A moment hierarchy for Ni₁₂ as a ring of 12 with third-neighbour bonds

All 12 sites are Ni²⁺ (s = 1). H = Σ J Sᵢ·Sⱼ over 24 bonds (model values, cm⁻¹):
J = 20 on 1–4, 1–10, 2–5, 2–11, 3–6, 3–12, 4–7, 5–8, 6–9, 7–10, 8–11, 9–12
J = 12 on 1–2, 1–12, 2–3, 3–4, 4–5, 5–6, 6–7, 7–8, 8–9, 9–10, 10–11, 11–12
It has 531,441 states and 24 site symmetries. Enclose its ground-state energy E₀.

Bounds, including those in the coupled state's steps, are rounded outwards (lower ones down, upper ones up). Gaps and percentages come from the printed bounds.

Luttinger–Tisza. The matrix J has det(x − J) = x²(x + 64)(x + 28)²(x − 28)²(x − 64)(x² − 432)². Its lowest eigenvalue is −64, so J + μ ⪰ 0 for μ = 64. Then H + ½Σ μSᵢ² is a sum of squares, and E₀ ≥ −½Σ μ s(s+1) = −½(12×64×2) ≥ −768.00. With s² instead, unentangled states have ⟨H⟩ ≥ −384.00.

Or split H into solvable pieces and their symmetry images, and add up the minima. S(A) sums the spins on the sites A:
  6 S₁·S(2,4,10,12) ≥ −6×1×(4 + 1) = −30 [12 images]
  8 S(1,7)·S(4,10) ≥ −8×2×(2 + 1) = −48; likewise S(2,8)·S(5,11) and S(3,9)·S(6,12)
Pairs in several pieces get their full J: 2×6 = 12 on 1–2; 8 + 2×6 = 20 on 1–4 (and pairs equivalent by symmetry). So E₀ ≥ −12×30 − 3×48 = −504. Luttinger–Tisza's optimum would make 6 S₁·S(2,4,10,12) ≈ −48, below its minimum.

From above, couple spins of sizes a and b to c (a ⊗ b → c), step by step. In a coupled state Sᵢ acts as gᵢS(A) (projection theorem), with g = 1 at first. Joining A to B adds the energy K times the product S(A)·S(B), where K = Σ J gᵢgⱼ over the bonds between them:
  Align S(1,3,5,11) to 4: g = 1/4.
  Align S(4,6,8,10) to 4: g = 1/4.
  S(4,6,8,10) with S₇, 4 ⊗ 1 → 3: product (12 − 20 − 2)/2 = −5, K = 2×20×(1/4) + 2×12×(1/4) = 16, energy −80; g scales by (20 − 5)/12 = 5/4 and −1/4.
  S(1,3,5,11) with S₂, 4 ⊗ 1 → 3: product (12 − 20 − 2)/2 = −5, K = 2×12×(1/4) + 2×20×(1/4) = 16, energy −80; g scales by (20 − 5)/12 = 5/4 and −1/4.
  S(4,6,7,8,10) with S₁₂, 3 ⊗ 1 → 4: product (20 − 12 − 2)/2 = 3, K = 0, energy 0; g scales by (12 + 3)/20 = 3/4 and 1/4.
  S(1,2,3,5,11) with S(4,6,7,8,10,12), 3 ⊗ 4 → 1: product (2 − 12 − 20)/2 = −15, K = 5×20×(15/64)×(5/16) + 2×12×(1/4)×(5/16) + 4×12×(15/64)×(5/16) + 20×(1/4)×(5/16) = 3655/256, energy < −214.16; g scales by (12 − 15)/2 = −3/2 and 5/2.
  S(1…8,10,11,12) with S₉, 1 ⊗ 1 → 0: product (0 − 2 − 2)/2 = −2, K = 20×(75/128) + 2×12×(75/128) + 20×(5/8) = 1225/32, energy −76.5625.
So E₀ ≤ −2×80 − 214.16 − 76.5625 < −450.72, with S = 0.

Matrix-product states of spin 0 keeping 10, 30, 100 and 141 multiplets (1 s) certify E₀ ≤ −469.11, −470.27, −470.29 and −470.29. From below, minimize ⟨H⟩ over moments that obey ⟨O†O⟩ ≥ 0 for O in a growing span of operators, and two commutator conditions that any ground state meets. Quadratics are Sᵢ·Sⱼ, Sᵢ×Sⱼ and the symmetric traceless tensors SᵢᵃSⱼᵇ (also with i = j). Gaps are relative to the best trial energy, −470.29:
  the identity and the 12 spins, which is Luttinger–Tisza with the best μ (6 moments, <0.1 s): E₀ ≥ −768.00, gap 63%
  + quadratics on the 24 bonds (64 moments, 0.1 s): E₀ ≥ −477.49, gap 1.5%
  + quadratics on 54 pairs within distance 2 (125 moments, 0.2 s): E₀ ≥ −472.13, gap 0.39%
  + quadratics on all 66 pairs (126 moments, 0.2 s): no gain at this precision
  + ⟨[H, Sᵢ·Sⱼ×Sₖ]⟩ = 0 (126 moments, 0.1 s): no gain at this precision
  + ⟨[O†, [H, O]]⟩ ≥ 0 (126 moments, 0.6 s): E₀ ≥ −471.39, gap 0.23%
  + Sᵢ(Sⱼ·Sₖ) and Sᵢ·Sⱼ×Sₖ on connected sites (1095 moments, 4 s): E₀ ≥ −470.46, gap 0.036%
So −39.205 ≤ E₀/12 ≤ −39.190. Entanglement gains at least −384 + 470.29 = 86.29 cm⁻¹, and the enclosure's width, 0.17, is 0.20% of that.

The quadratics gain 295.87 in reaching −472.13. That bound falls to −490.77 (6% of the gain lost) without Sᵢ·Sⱼ, falls to −572.20 (34% of the gain lost) without Sᵢ×Sⱼ and barely changes without the tensors.

Uncertified mean ⟨Sᵢ·Sⱼ⟩ in the last relaxation (trial state in brackets):
  distance 1: −1.105 (−1.106) on 12 pairs like 1–2, −1.297 (−1.296) on 12 pairs like 1–4
  distance 2: 0.927 (0.928) on 12 pairs like 1–3, 0.911 (0.912) on 12 pairs like 1–5, 0.967 (0.968) on 6 pairs like 1–7
  distance 3: −0.920 (−0.922) on 12 pairs like 1–6
The pieces' gap of 7.2% arises as the trial state's unrounded correlations give 6 S₁·S(2,4,10,12) ≈ −28.8 against −30 and 8 S(1,7)·S(4,10) ≈ −41.5 against −48.

With ⟨H⟩ at most the trial energy, quadratics and commutators certify that in any ground state ⟨Sᵢ·Sⱼ⟩, averaged over the 12 pairs like 1–2, is in [−1.126, −1.073], below the unentangled limit −1. Likewise S(S+1) ≤ 0.3, so the total spin is 0. As no loop is frustrated, Lieb–Mattis agrees.